Two-sided bounds on the ionization energies of H₂CGe

H₂CGe is planar (yz), with C–Ge in that order along the twofold axis z. It has C–H = 1.10 Å, C–Ge = 1.80 Å and ∠HCGe = 123°. Ĥ is the Coulomb Hamiltonian of 8 electrons (32 more are frozen) in 9 orbitals: 10a₁² 4b₂² 11a₁² 4b₁² of Hartree–Fock (RHF) in cc-pVDZ, and the 5 virtual combinations closest to the STO-3G space. Its rounded integrals define a finite-basis problem, not the continuum one. Energies are in eV, with totals counted from E(RHF) = −2114.296 Eh. The Fock levels are 10a₁ −16.53 (51% on Ge), 4b₂ −15.19 (51% on C), 11a₁ −10.10 (72% on Ge), 4b₁ −8.12 (56% on C), 5b₂ 2.85 (96% on Ge), 5b₁ 5.27 (56% on Ge), 12a₁ 13.21 (51% on Ge), 13a₁ 18.10 (47% on C) and 6b₂ 18.33 (50% on H). Percentages are uncertified weights of orbitals on sets of like atoms and, below, of vectors in excitations i → a of the RHF determinant (only the largest are listed).

ψ is the lowest of 1408 ¹A₁ states (in C₂v). Bound the vertical ionization energies I₁ ≤ I₂ ≤ …, counted within each symmetry, to ²B₁, ²A₁ and ²B₂ states of H₂CGe⁺ in the same orbitals, with trial spaces of up to n + 1 holes and n particles (1h, 2h1p, …) and sharp floors under higher levels. Bounds are rounded outwards. Widths are taken from the printed bounds; other table entries, intermediate steps and diagnostics use unrounded values.

As exceptions, the intervals for I + ε and comparisons between bounds come from the printed numbers. In the tables, the Ritz value θ₁ is an upper bound, and so is rounded up.

A converged Temple bound fixes ψ's energy at −2.2057. Counted from there, Ritz values θ_j are upper bounds on I_j. Let W be the Gram matrix of their residuals, with W₁₁ = σ₁². Let β_m be level m + 1, rounded down after an untimed diagonalization and proved by a Cholesky factorization, so that I_(m+1) ≥ β_m. If θ_m < β_m, the eigenvalues of the m×m matrix θ_j δ_jk − W_jk/√((β_m − θ_j)(β_m − θ_k)) are lower bounds on I₁ to I_m (Lehmann; Temple for m = 1).

²B₁ has 1496 states, beginning with 91% 4b₁ hole, 86% 4b₁² → 5b₁, 82% 11a₁² → 5b₁ and 71% 4b₂ 4b₁ → 5b₂, and β₁ = 14.33, β₂ = 17.62 and β₃ = 18.28. The bare 4b₁ hole has θ = 8.121 + 2.206, and 22% of its variance is from 2h1p terms; its largest part is 13% 4b₂² 4b₁ → 6b₂². At 4h3p, θ₁ = 8.192, θ₂ = 14.389, W₁₁ = 2.621, W₂₂ = 3.319 and |W₁₂| = 0.6730. Temple gives I₁ ≥ 8.192 − 2.621/(14.33 − 8.192) ≈ 7.76. For m = 2 the diagonal is 8.192 − 2.621/9.428 = 7.91 and 14.389 − 3.319/3.231 = 13.36, and the coupling 0.6730/√(9.428×3.231) = 0.122, so I₁ ≥ 7.91 and I₂ ≥ 13.36.
space | size | ms | θ₁ | σ₁ | I₁ ≥ (m = 1) | I₁ ≥ (m = 2) | I₁ ≥ (m = 3) | I₂ without β₁
1h | 1 | 2 | 10.33 | 8.51 | −7.78 | – | – | –
2h1p | 19 | 6 | 9.58 | 7.16 | −1.21 | −17.16 | – | [3.24, 16.02]
3h2p | 152 | 8 | 8.28 | 2.56 | 7.18 | 0.43 | – | [7.73, 15.27]
4h3p | 540 | 25 | 8.20 | 1.62 | 7.76 | 7.91 | 7.92 | [13.45, 14.39]
5h4p | 1061 | 150 | 8.155 | 0.375 | 8.131 | 8.139 | 8.140 | [14.04, 14.36]
6h5p | 1395 | 320 | 8.1531 | 0.166 | 8.1485 | 8.1501 | 8.1503 | [14.3264, 14.3345]
At 6h5p, m = 3 is 1.6 times as tight as Temple. At 3h2p, m = 2 is 7.1 times looser than Temple.

²A₁ has 1552 states, beginning with 90% 11a₁ hole, 71% 11a₁ 4b₁ → 5b₁, 49% 10a₁ hole and 46% 4b₂ 11a₁ → 5b₂, and β₁ = 14.15, β₂ = 15.82 and β₃ = 17.23. The bare 11a₁ hole has θ = 10.102 + 2.206, and 25% of its variance is from 2h1p terms; its largest part is 11% 4b₂² 11a₁ → 6b₂². At 3h2p, Temple gives I₁ ≥ 9.920 − 2.833²/(14.15 − 9.920) ≈ 8.02.
space | size | ms | θ₁ | σ₁ | I₁ ≥ (m = 1) | I₁ ≥ (m = 2) | I₁ ≥ (m = 3) | I₃ without β₂
1h | 2 | 5 | 12.31 | 8.90 | −30.75 | – | – | –
2h1p | 26 | 6 | 11.43 | 7.38 | −8.54 | −165 | −1746 | [2.45, 17.21]
3h2p | 166 | 8 | 9.93 | 2.83 | 8.02 | −9.15 | −6.56 | [8.84, 16.30]
4h3p | 562 | 28 | 9.84 | 1.92 | 8.97 | 9.21 | 9.31 | [14.26, 15.87]
5h4p | 1096 | 170 | 9.774 | 0.459 | 9.725 | 9.738 | 9.745 | [15.48, 15.84]
6h5p | 1440 | 370 | 9.7716 | 0.199 | 9.7625 | 9.7650 | 9.7663 | [15.817, 15.829]
At 6h5p, m = 3 is 1.7 times as tight as Temple. At 3h2p, m = 2 is 10 times looser than Temple.

²B₂ has 1528 states, beginning with 85% 4b₁² → 5b₂, 83% 4b₂ hole, 77% 11a₁² → 5b₂ and 76% 11a₁² 4b₁ → 5b₂ 5b₁, and β₁ = 14.12, β₂ = 14.61 and β₃ = 19.16. The bare 4b₂ hole has θ = 15.190 + 2.206, and 41% of its variance is from 2h1p terms; its largest part is 19% 4b₂ 4b₁ → 5b₁. At 4h3p, Temple gives I₁ ≥ 12.911 − 2.401²/(14.12 − 12.911) ≈ 8.14.
space | size | ms | θ₁ | σ₁ | I₁ ≥ (m = 1) | I₁ ≥ (m = 2) | I₁ ≥ (m = 3) | I₂ without β₁
1h | 1 | 3 | 17.40 | 9.65 | – | – | – | –
2h1p | 23 | 8 | 15.36 | 6.15 | – | – | −14.55 | [−9.03, 15.63]
3h2p | 160 | 10 | 13.51 | 5.36 | −33.14 | −48.41 | 5.26 | [8.39, 14.42]
4h3p | 552 | 34 | 12.92 | 2.40 | 8.14 | 9.34 | 11.98 | [13.38, 14.16]
5h4p | 1081 | 180 | 12.827 | 0.758 | 12.382 | 12.504 | 12.734 | [14.01, 14.13]
6h5p | 1419 | 400 | 12.8197 | 0.225 | 12.7808 | 12.7914 | 12.8116 | [14.1165, 14.1214]
At 3h2p, m = 3 is 5.7 times as tight as Temple.

The best bounds, including those from β, compare with Koopmans' theorem (ε is the Fock level, as rounded) as follows, for the distinct tabulated levels enclosed to within 2 eV:
state | largest part | I | width/I | Koopmans' −ε | I + ε
1 ²B₁ | 91% 4b₁ hole | [8.1503, 8.1531] | 0.034% | 8.12 | [0.0303, 0.0331]
1 ²A₁ | 90% 11a₁ hole | [9.7663, 9.7716] | 0.054% | 10.10 | [−0.3337, −0.3284]
1 ²B₂ | 85% 4b₁² → 5b₂ | [12.8116, 12.8197] | 0.063% | – | –
2 ²B₂ | 83% 4b₂ hole | [14.12, 14.1214] | 0.0099% | 15.19 | [−1.0700, −1.0686]
2 ²B₁ | 86% 4b₁² → 5b₁ | [14.33, 14.3345] | 0.031% | – | –
3 ²A₁ | 49% 10a₁ hole | [15.82, 15.829] | 0.057% | – | –